Seven quantum particles joined as a network of 10 bonds: bounds from springs

Seven distinguishable particles of mass 1 move in the three-dimensional continuum at zero total momentum. They are bonded along 12, 13, 16, 17, 23, 34, 45, 56, 57, 67, and H = Σpᵢ²/2mᵢ + Σ_bonds v(r), with ħ = 1. Bound the ground-state energy E for v = √r and v = r⁴.

Bounds are rounded outwards (lower ones down, upper ones up), and the constants in their formulas in the safe direction; error margins can move even an exact value by one in its last digit. Percentages come from the printed numbers.

If the kinetic energy is at least Σap², with each p conjugate to its bond, then E is at least the sum of the lowest levels e(a) of ap² + v. The naive split divides each particle's 1/2m equally among its bonds. Any springs kr²/2 on the bonds give a split that wastes nothing: if their ground state has ⟨r²⟩ = (3/2)D on a bond, then a = kD²/2 and p = Σₗ⟨rₗ·r⟩pₗ/⟨r²⟩ (optimized Hall–Post). In the tables D, a and e are rounded down in turn, and sums count each bond of a row. For k = 1 the normal modes' z = ω² solve (z − 4)(z² − 6z + 7)(z³ − 10z² + 29z − 22) = 0, and are 1.19, 1.59, 3.47, 4, 4.41, 5.34, so Σω = ΣD ≈ 10.6.
bonds | naive a | D | a
12 | 1/8 + 1/4 = 3/8 | 1.08370 | 0.58720
13 | 1/8 + 1/6 = 7/24 | 1.00727 | 0.50729
16, 17 | 1/8 + 1/6 = 7/24 | 1.01213 | 0.51220
23 | 1/4 + 1/6 = 5/12 | 1.10854 | 0.61443
34 | 1/6 + 1/4 = 5/12 | 1.16309 | 0.67638
45 | 1/4 + 1/6 = 5/12 | 1.16309 | 0.67638
56, 57 | 1/6 + 1/6 = 1/3 | 1.03698 | 0.53766
67 | 1/6 + 1/6 = 1/3 | 0.99999 | 0.49999

For v = √r, scaling gives e(a) ≥ 1.83339 a^(1/5). The best springs obey k ∝ 1/D^(3/4), solved by iteration (0.07 s) and rounded.
bond | naive e | e at k = 1 | tuned k | D | a | e
12 | 1.506 | 1.64820 | 0.92 | 1.12589 | 0.58310 | 1.64590
13 | 1.432 | 1.60068 | 0.98 | 1.03495 | 0.52484 | 1.61161
16 (×2) | 1.432 | 1.60377 | 0.99 | 1.02208 | 0.51710 | 1.60682
23 | 1.538 | 1.66321 | 0.9 | 1.16121 | 0.60678 | 1.65905
34 | 1.538 | 1.69548 | 0.85 | 1.24807 | 0.66201 | 1.68821
45 | 1.538 | 1.69548 | 0.85 | 1.24719 | 0.66108 | 1.68774
56 (×2) | 1.471 | 1.61940 | 0.96 | 1.05938 | 0.53869 | 1.62002
67 | 1.471 | 1.59605 | 1 | 1.00630 | 0.50631 | 1.60006
Summing over bonds gives E ≥ 14.829 (naive), 16.34544 (k = 1) and 16.34625 (tuned k). Parabolas α + 0.201 kr²/2 that touch v lie above it, so envelope theory gives Σα + (3/2)Σω ≤ 10.382 + 15.421 × √0.201, and E ≤ 17.296. A Gaussian with variances sD has ⟨H⟩ ≤ 3.8551/s + 12.619 s^(1/4), so E ≤ 16.420 at s = 1.17. Write it as exp(−ρ²/4s). Any function of this hyperradius ρ sees at most −0.85669∇² + 6.1912 √ρ in 18 dimensions, the operator that reproduces those terms, so E ≤ 16.404.
Thus 16.34625 ≤ E ≤ 16.404. Relative to the best upper bound, the three splits fall short by 9.6%, 0.36% and 0.35%, and the envelope misses by 5.4%. Tuning the springs closes 1% of the gap left at k = 1.

For v = r⁴, scaling gives e(a) ≥ 3.79967 a^(2/3). The best springs obey k ∝ D, solved by iteration (0.07 s) and rounded.
bond | naive e | e at k = 1 | tuned k | D | a | e
12 | 1.975 | 2.66442 | 0.95 | 1.11510 | 0.59063 | 2.67478
13 | 1.671 | 2.41685 | 0.89 | 1.04869 | 0.48938 | 2.35962
16 (×2) | 1.671 | 2.43242 | 0.91 | 1.05913 | 0.51039 | 2.42668
23 | 2.119 | 2.74617 | 0.97 | 1.13299 | 0.62257 | 2.77037
34 | 2.119 | 2.92778 | 1 | 1.17173 | 0.68647 | 2.95683
45 | 2.119 | 2.92778 | 1 | 1.17204 | 0.68683 | 2.95786
56 (×2) | 1.826 | 2.51237 | 0.92 | 1.07951 | 0.53605 | 2.50735
67 | 1.826 | 2.39361 | 0.9 | 1.04972 | 0.49586 | 2.38041
Summing over bonds gives E ≥ 18.823 (naive), 25.96619 (k = 1) and 25.96793 (tuned k). Parabolas α + 3.67 kr²/2 that touch v lie below it, so envelope theory gives Σα + (3/2)Σω ≥ −7.404 + 15.441 × √3.67, and E ≥ 22.176. A Gaussian with variances sD has ⟨H⟩ ≤ 3.8604/s + 180.75 s², so E ≤ 26.296 at s = 0.22. Functions of its hyperradius see at most −0.85787∇² + 0.50209 ρ⁴ in 18 dimensions, so E ≤ 26.210.
Thus 25.96793 ≤ E ≤ 26.210. Relative to the best upper bound, the three splits fall short by 28%, 0.93% and 0.92%, and the envelope misses by 15%. Tuning the springs closes under 1% of the gap left at k = 1.